Is Seidl's plan optimal for three particles with a Gaussian repulsion?

On a continuous line, the unit cells from x = 0 to 9 have constant densities ρ = A 0.1, B 0.15, C 0.2, D 0.35, E 0.5, F 0.4, G 0.4, H 0.6, J 0.3. Pairs at distance d repel with w = exp(−d²/42.25). V is the least mean repulsion of any plan, a joint distribution of the 3 positions with density ρ.

Bounds on V are rounded outwards (lower ones down, upper ones up), and percentages come from the printed numbers. Numbers after “at least” are rounded down, and those after “within” up, as is the constant κ.

With ∫xρ = 16.1 and ∫x²ρ = 100.70, the mean d² of a pair is at most (100.70 − 259.21/3) ≈ 14.3, which would need a fixed centre of mass. As w is falling and convex in d², V ≥ 2.138.

The running totals of ρ are 0.1, 0.25, 0.45, 0.8, 1.3, 1.7, 2.1, 2.7, 3. Seidl's plan puts particles where they reach t, t + 1 and t + 2, for t uniform in (0, 1), moving linearly through
t | positions | repulsion, at the unrounded positions
0 | 0, 4.4, 6.75 | 1.850
0.1 | 1, 4.6, 7 | 2.035
0.25 | 2, 4.9, 7.25 | 2.218
0.3 | 2.25, 5, 7.33 | 2.258
0.45 | 3, 5.38, 7.58 | 2.374
0.7 | 3.71, 6, 8 | 2.441
0.8 | 4, 6.25, 8.33 | 2.431
1 | 4.4, 6.75, 9 | 2.371
Integrating over t gives V ≤ 2.298165. The plan would be optimal if w were convex in d, but w is concave below d ≈ 4.60. The tangent at d = 7.29 stays under w down to 0, and using it on that stretch makes w convex and gives V ≥ 2.037311. The two differ because neighbours come within 2.00.

A plan on cell centres becomes a continuous one, with the same distances, when all particles slide together across their cells. This one gives V ≤ 2.252:
probability | cells | d | repulsion, rounded
0.1 | AGG | 6, 6, 0 | 0.4265 + 0.4265 + 1.0000 = 1.8530
0.15 | BGH | 5, 6, 1 | 0.5534 + 0.4265 + 0.9766 = 1.9565
0.15 | CFH | 3, 5, 2 | 0.8081 + 0.5534 + 0.9097 = 2.2712
0.05 | CGH | 4, 5, 1 | 0.6848 + 0.5534 + 0.9766 = 2.2148
0.1 | DEJ | 1, 5, 4 | 0.9766 + 0.5534 + 0.6848 = 2.2148
0.25 | DFH | 2, 4, 2 | 0.9097 + 0.6848 + 0.9097 = 2.5042
0.2 | EEJ | 0, 4, 4 | 1.0000 + 0.6848 + 0.6848 = 2.3696

For a lower bound, take any plan and round each coordinate up or down at random, independently and without bias, to a mesh of spacing h. That adds a variance of h²/6 on average, so if w″ ≤ κ the repulsion rises by at most κh²/6 for each pair, or κh²/2 in all. Here w″ peaks at d² = 63.375, and κ = 0.0212 suffices. Whatever the plan, each cell's weight goes equally to its ends, giving node occupations m. So for any potential u on the nodes, the rounded plan costs at least the mesh bound, Σmu + min(repulsion − Σu), minimized over all their configurations. For h = 1, with an optimal u rounded:
x = 0, 1, 2, 3, 4, 5, 6, 7, 8, 9: m = 0.05, 0.125, 0.175, 0.275, 0.425, 0.45, 0.4, 0.5, 0.45, 0.15; u = 0, 0.24, 0.498, 0.753, 0.951, 1.059, 1.059, 0.951, 0.753, 0.498
Rounded down, Σmu is 2.5176 and the minimum is −0.2939, with particles at 3, 5 and 8.

Finer meshes, with upper bounds from sliding plans across cells of side h (the best of which stands for V in gap/V), give
h | nodes | mesh bound | κh²/2, rounded up | V ≥ | V ≤ | gap/V | time
1 | 10 | 2.223 | 0.011 | 2.212 | 2.252 | 1.8% | 0.02 s
1/2 | 19 | 2.2339 | 0.0027 | 2.2312 | 2.2412 | 0.45% | 0.01 s
1/4 | 37 | 2.23659 | 0.00067 | 2.23592 | 2.23833 | 0.11% | 0.03 s
1/8 | 73 | 2.23727 | 0.00017 | 2.23710 | 2.23772 | 0.028% | 0.07 s
1/16 | 145 | 2.237446 | 0.000042 | 2.237404 | 2.237556 | 0.0068% | 0.4 s
1/32 | 289 | 2.237490 | 0.000011 | 2.237479 | 2.237518 | 0.0017% | 3 s

In the finest mesh plan, particles can coincide, and the centre of mass has variance 0.14, against 0.67 in Seidl's. A particle's mean distance to its nearest neighbour, by its cell, is (uncertified)
cell | A | B | C | D | E | F | G | H | J
Seidl's plan | 4.00 | 3.25 | 2.63 | 2.31 | 2.34 | 2.17 | 2.19 | 2.23 | 2.12
mesh plan | 5.94 | 4.94 | 3.38 | 1.69 | 0.53 | 1.78 | 0.59 | 1.74 | 3.80

The best of these bounds are 2.237479 ≤ V ≤ 2.237518, so Seidl's plan is too high by at least 2.7%. Changing the range in w = exp(−d²/s), and taking the better of the mesh h = 1/16 and the bounds from Seidl's plan:
s | V ≥ | V ≤ | Seidl's plan | which is
4 | 0.49398 | 0.49431 | 0.49431 | within 0.067%, but not proved optimal
16 | 1.565424 | 1.565681 | 1.609523 | too high by at least 2.8%
110.25 | 2.6577 | 2.6578 | 2.6938 | too high by at least 1.3%
380.25 | 2.8917 | 2.8918 | 2.9056 | too high by at least 0.47%